A Schur complement for the quantum dimer model on a graph of twelve sites and 18 bonds

The bonds ⟨ij⟩ are 1–2, 2–3, 2–4, 2–5, 3–4, 3–5, 3–6, 4–7, 4–8, 4–9, 5–8, 5–9, 5–10, 7–11, 8–9, 8–11, 9–12, 10–12. The states are the coverings of all sites by disjoint bonds. Each way of re-pairing two dimers has amplitude −t, and adds v to the energy of the covering that allows it. Enclose the lowest eigenvalue E₀ for
  (a) t = 1; v = 5
  (b) t = 2; v = −3
  (c) t = 1; v = 2
  (d) t = 2; v = 5

Bounds, including intermediate ones, are rounded outwards (lower ones down, upper ones up). Percentages come from the rounded numbers as printed.

(a) No off-diagonal element is positive, so by Perron–Frobenius some ground state is nonnegative and has every symmetry. Up to the site permutations (1 6)(2 3) and (4 5)(7 10)(8 9)(11 12), the amplitudes (with their weights) are ψ₁ on [1–2 3–6 4–7 5–9 8–11 10–12] (2), ψ₂ on [1–2 3–6 4–7 5–10 8–11 9–12] (1), ψ₃ on [1–2 3–6 4–8 5–9 7–11 10–12] (1), ψ₄ on [1–2 3–6 4–9 5–8 7–11 10–12] (1). The weight w counts the configurations that share an amplitude. H is symmetric for the squared norm Σ wψ², and ⟨H⟩ = Σ wψ(Hψ)/Σ wψ². On the amplitudes, H acts as
  (Hψ)₁ = 10ψ₁ − ψ₂ − ψ₃
  (Hψ)₂ = −2ψ₁ + 10ψ₂
  (Hψ)₃ = −2ψ₁ + 15ψ₃ − ψ₄
  (Hψ)₄ = −ψ₃ + 5ψ₄

Single out ψ₄, which has the lowest diagonal entry. Call its index a, and write Hₐₖ for the coefficient of ψₖ in (Hψ)ₐ. The block Q of the other amplitudes has no positive off-diagonal element. So for any positive vector u, it exceeds the diagonal matrix of the ratios dₖ = (Qu)ₖ/uₖ by a sum of squares. Eliminating those amplitudes then proves H ≥ E, if E is below every dₖ and Σₖ HₐₖHₖₐ/(dₖ − E) ≤ Hₐₐ − E. With u = (1, …, 1) the ratios are 8, 8, 13, and E = 4.87 passes:
  1/(13 − 4.87) ≤ 0.1231 ≤ 5 − 4.87 = 0.13.

With u = (1, 1, 4) the ratios are 5, 8, 29/2, and E = 4.89 passes:
  1/(29/2 − 4.89) ≤ 0.1041 ≤ 5 − 4.89 = 0.11.

For an upper bound, ψ = (1, 0, 3, 29) has Hψ = (7, −2, 14, 142) and ⟨H⟩ = (14 + 42 + 4118)/(2 + 9 + 841) = 2087/426 ≤ 4.8991. Second-order perturbation theory, Hₐₐ − Σₖ HₐₖHₖₐ/(Hₖₖ − Hₐₐ), gives 5 − 1/10 = 4.9, provably too high.

Hence 4.89 ≤ E₀ ≤ 4.8991, a gap of 9.0% of the trial energy's depth below the best unsymmetrized configuration (at 5). Numerically (uncertified) E₀ ≈ 4.89668, so the lower bound has 73% of the slack.

(b) Now
  (Hψ)₁ = −6ψ₁ − 2ψ₂ − 2ψ₃
  (Hψ)₂ = −4ψ₁ − 6ψ₂
  (Hψ)₃ = −4ψ₁ − 9ψ₃ − 2ψ₄
  (Hψ)₄ = −2ψ₃ − 3ψ₄

Single out ψ₃. With u = (1, …, 1) the ratios are −8, −10, −3, and E = −11.66 passes:
  8/(−8 + 11.66) + 4/(−3 + 11.66) ≤ 2.6477 ≤ −9 + 11.66 = 2.66.

With u = (4, 3, 2) the ratios are −15/2, −34/3, −3, and E = −11.49 passes:
  8/(−15/2 + 11.49) + 4/(−3 + 11.49) ≤ 2.4762 ≤ −9 + 11.49 = 2.49.

For an upper bound, ψ = (4, 3, 8, 2) has Hψ = (−46, −34, −92, −22) and ⟨H⟩ = (−368 − 102 − 736 − 44)/(32 + 9 + 64 + 4) = −1250/109 ≤ −11.4678. Second-order perturbation theory gives −9 − 8/3 − 2/3 ≈ −12.333, provably too low.

Hence −11.49 ≤ E₀ ≤ −11.4678, a gap of 0.90% of the trial energy's depth below the best unsymmetrized configuration (at −9). Numerically E₀ ≈ −11.4691, so the lower bound has 94% of the slack.

(c) Now
  (Hψ)₁ = 4ψ₁ − ψ₂ − ψ₃
  (Hψ)₂ = −2ψ₁ + 4ψ₂
  (Hψ)₃ = −2ψ₁ + 6ψ₃ − ψ₄
  (Hψ)₄ = −ψ₃ + 2ψ₄

Single out ψ₄. With u = (1, …, 1) the ratios are 2, 2, 4, and E = 1.58 passes:
  1/(4 − 1.58) ≤ 0.4133 ≤ 2 − 1.58 = 0.42.

With u = (3, 3, 4) the ratios are 5/3, 2, 9/2, and E = 1.64 passes:
  1/(9/2 − 1.64) ≤ 0.3497 ≤ 2 − 1.64 = 0.36.

For an upper bound, ψ = (6, 5, 9, 26) has Hψ = (10, 8, 16, 43) and ⟨H⟩ = (120 + 40 + 144 + 1118)/(72 + 25 + 81 + 676) = 711/427 ≤ 1.6652. Second-order perturbation theory gives 2 − 1/4 = 1.75, provably too high.

Hence 1.64 ≤ E₀ ≤ 1.6652, a gap of 7.5% of the trial energy's depth below the best unsymmetrized configuration (at 2). Numerically E₀ ≈ 1.6647, so the lower bound has 98% of the slack.

(d) Now
  (Hψ)₁ = 10ψ₁ − 2ψ₂ − 2ψ₃
  (Hψ)₂ = −4ψ₁ + 10ψ₂
  (Hψ)₃ = −4ψ₁ + 15ψ₃ − 2ψ₄
  (Hψ)₄ = −2ψ₃ + 5ψ₄

Single out ψ₄. With u = (1, …, 1) the ratios are 6, 6, 11, and E = 4.39 passes:
  4/(11 − 4.39) ≤ 0.6052 ≤ 5 − 4.39 = 0.61.

With u = (2, 2, 3) the ratios are 5, 6, 37/3, and E = 4.49 passes:
  4/(37/3 − 4.49) ≤ 0.5100 ≤ 5 − 4.49 = 0.51.

For an upper bound, ψ = (3, 2, 6, 25) has Hψ = (14, 8, 28, 113) and ⟨H⟩ = (84 + 16 + 168 + 2825)/(18 + 4 + 36 + 625) = 3093/683 ≤ 4.5286. Second-order perturbation theory gives 5 − 2/5 = 4.6, provably too high.

Hence 4.49 ≤ E₀ ≤ 4.5286, a gap of 8.2% of the trial energy's depth below the best unsymmetrized configuration (at 5). Numerically E₀ ≈ 4.5281, so the lower bound has 99% of the slack.